Seven spin-polarized electrons on Haldane's sphere at 2l = 12 with Coulomb repulsion in graphene's n = 1 level

N = 7 spin-polarized electrons share the 13 orbitals of one Landau level on a sphere, a finite shell with l = 6. That is the value 2l = 2 N − 2 of the composite-fermion liquid ν = 1/2 state. With n_m the number of pairs of angular momentum 2l − m (m odd), and Haldane's pseudopotentials V_m as coefficients,
H = 0.5809 n₁ + 0.3626 n₃ + 0.2906 n₅ + 0.2581 n₇ + 0.2412 n₉ + 0.2331 n₁₁.
These are the rounded values for 1/r (in units of e²/εℓ) in graphene's n = 1 level (equal parts of n = 0 and n = 1), with r the chord in magnetic lengths ℓ and radius √(11/2). There is no neutralizing background. Bound the ground-state energy E.

Bounds are rounded outwards (lower ones down, upper ones up), and the certificate's constant down. Gaps come from the printed numbers, and the shares of the excess are rounded to sum to 100%.

The 6 numbers n_m ≥ 0 sum to 21. Spread evenly over the pair states they give 8.033, the mean energy of all 1,716 states. The occupations 1000111110001 of the L_z orbitals give E ≤ 7.598. An unrestricted determinant (50 ms) gives E ≤ 7.530. The best vector in 94 occupation states (10 ms) gives E ≤ 7.381. Gaps to the best upper bound are given as shares of the 0.652 gained below that mean.

Minimizing ⟨H⟩ over mean n_m, under conditions that every state obeys, bounds E from below. The rank-k density multipole has the square G_k = 7 + 2 Σ R_k(m) n_m ≥ 0, where the 6j symbol in R_k(m) = 13(−1)^m{6 6 12−m; 6 6 k} makes it a polynomial in x = (12 − m)(13 − m)/84 − 1: R₁ = x, R₂ = (84 x² + x − 28)/55. The six holes form h_m = n_m − (1/13) w_m ≥ 0 pairs in a channel of w_m states, so n₁ ≥ 23/13, n₃ ≥ 19/13, n₅ ≥ 15/13 and so on.
With G₁ alone, the minimum 6.725 has n₃ = 147/17 and n₅ = 210/17, where R₁ ≈ 0.071, −0.333 and G₁ = 0. Dually, with rounded multipliers, every V_m ≥ 0.3498 + 0.1779 R₁, and Σ R_k n_m ≥ −3.5, so E ≥ 21·0.3498 − 3.5·0.1779 ≥ 6.723.
With G₁ and G₂ alone, the minimum 7.020 has n₁ = 2/13, n₃ = 16 and n₁₁ = 63/13, where R₂ ≈ 0, −0.500, 0.929 and G₁ = G₂ = 0. Dually, again with rounded multipliers, every V_m ≥ 0.4070 + 0.3042 R₁ + 0.1324 R₂, so E ≥ 21·0.4070 − 3.5·0.4366 ≥ 7.018.
With G₁, …, G₃ alone, the minimum 7.135 has n₁ = 62/51, n₃ = 527/39, n₇ ≈ 1.01 and n₉ ≈ 5.26, where R₃ ≈ −0.393, −0.143, 0.325, −0.269 and G₁ = G₂ = G₃ = 0.
With G₁, …, G₆ alone, the minimum 7.138 has n₁ ≈ 1.25, n₃ ≈ 13.37, n₇ ≈ 1.81, n₉ ≈ 3.79 and n₁₁ ≈ 0.778, where R₆ ≈ −0.204, −0.166, 0.172, −0.455, 0.500 and G₁ = G₂ = G₃ = G₆ = 0.
Each row gives the bound, and the multipole that its minimum violates most, both from unrounded n_m.
conditions | E ≥ | gap | worst multipole | time
G_k, k ≤ 1 | 6.725 | 101% | G₂ = −10 | <1 ms
G_k, k ≤ 2 | 7.020 | 55% | G₇ = −8.7 | <1 ms
G_k, k ≤ 3 | 7.135 | 38% | G₈ = −2.9 | <1 ms
G_k, k ≤ 4 | 7.135 | 38% | G₈ = −2.9 | <1 ms
G_k, k ≤ 5 | 7.135 | 38% | G₈ = −2.9 | <1 ms
G_k, k ≤ 6 | 7.138 | 37% | G₇ = −2.4 | <1 ms
G_k, k ≤ 8 | 7.167 | 33% | all ≥ 0 | <1 ms
all G_k, holes | 7.183 | 30% | all ≥ 0 | 1 ms
Onsager's choice, subtracting the potential's own multipole expansion, gives 7.110 (gap 42%).

A rounded certificate for the full linear program subtracts
0.1451 G₁ + 0.0554 G₂ + 0.0142 G₇ + 0.0165 G₈ + 0.0189 h₇
from H, leaving the constant −1.60241 and pair energies ≥ 0.41825. So E ≥ 21·0.41825 − 1.60241 ≥ 7.180. The best trial state's excess of 0.201 over that sits, by unrounded values, in G₂ (36%), G₁ (21%), G₇ (15%), G₈ (14%) and h₇ (13%), with the other 1% in smaller terms. The unrounded certificate, which isn't printed, proves the stronger 7.183.

For cubic O, O†O + OO† has no three-body part, so it constrains the n_m too. Its positivity for O = a†a†a† (T1: 13 blocks up to 2×2, 20 ms) gives 7.289 (gap 14%). Adding O = a†a†a (T2: 17 blocks up to 6×6, 50 ms) gives 7.318 (gap 9.7%). In all, 7.318 ≤ E ≤ 7.381, with the lower bound from the run with T2, whose own certificate isn't printed.

The mean n_m at each optimum, and the structure factor from all the unrounded n_m (uncertified):
m | x | spread evenly | linear program | + T1, T2 | best trial
1 | 0.57 | 6.19 | 1.85 | 2.90 | 3.24
3 | 0.07 | 5.12 | 10.85 | 8.70 | 8.10
5 | −0.33 | 4.04 | 3.54 | 3.71 | 4.12
7 | −0.64 | 2.96 | 0.85 | 2.25 | 2.26
9 | −0.86 | 1.88 | 1.73 | 2.16 | 2.06
11 | −0.98 | 0.81 | 2.18 | 1.27 | 1.22
G_k/7 for k = 1, …, 12, linear program: 0, 0, 0.18, 2.24, 1.05, 0.58, 0, 0, 0.21, 0.54, 0.97, 0.24.
+ T1, T2: 0.00, 0.17, 0.48, 1.50, 1.05, 0.51, 0.21, 0.19, 0.35, 0.55, 0.62, 0.37.
Best trial: 0.04, 0.19, 0.54, 1.39, 0.92, 0.53, 0.30, 0.23, 0.33, 0.51, 0.62, 0.40.

Adding ⟨H⟩ ≤ 7.381 and extremizing each quantity proves that every ground state has 2.90 ≤ ⟨n₁⟩ ≤ 3.53, 7.05 ≤ ⟨n₃⟩ ≤ 8.71, 5.62 ≤ ⟨G₄⟩ ≤ 11.88 and G₁ ≤ 0.546. As L(L + 1) = 42 G₁, its angular momentum is L ≤ 4, out of a possible 21.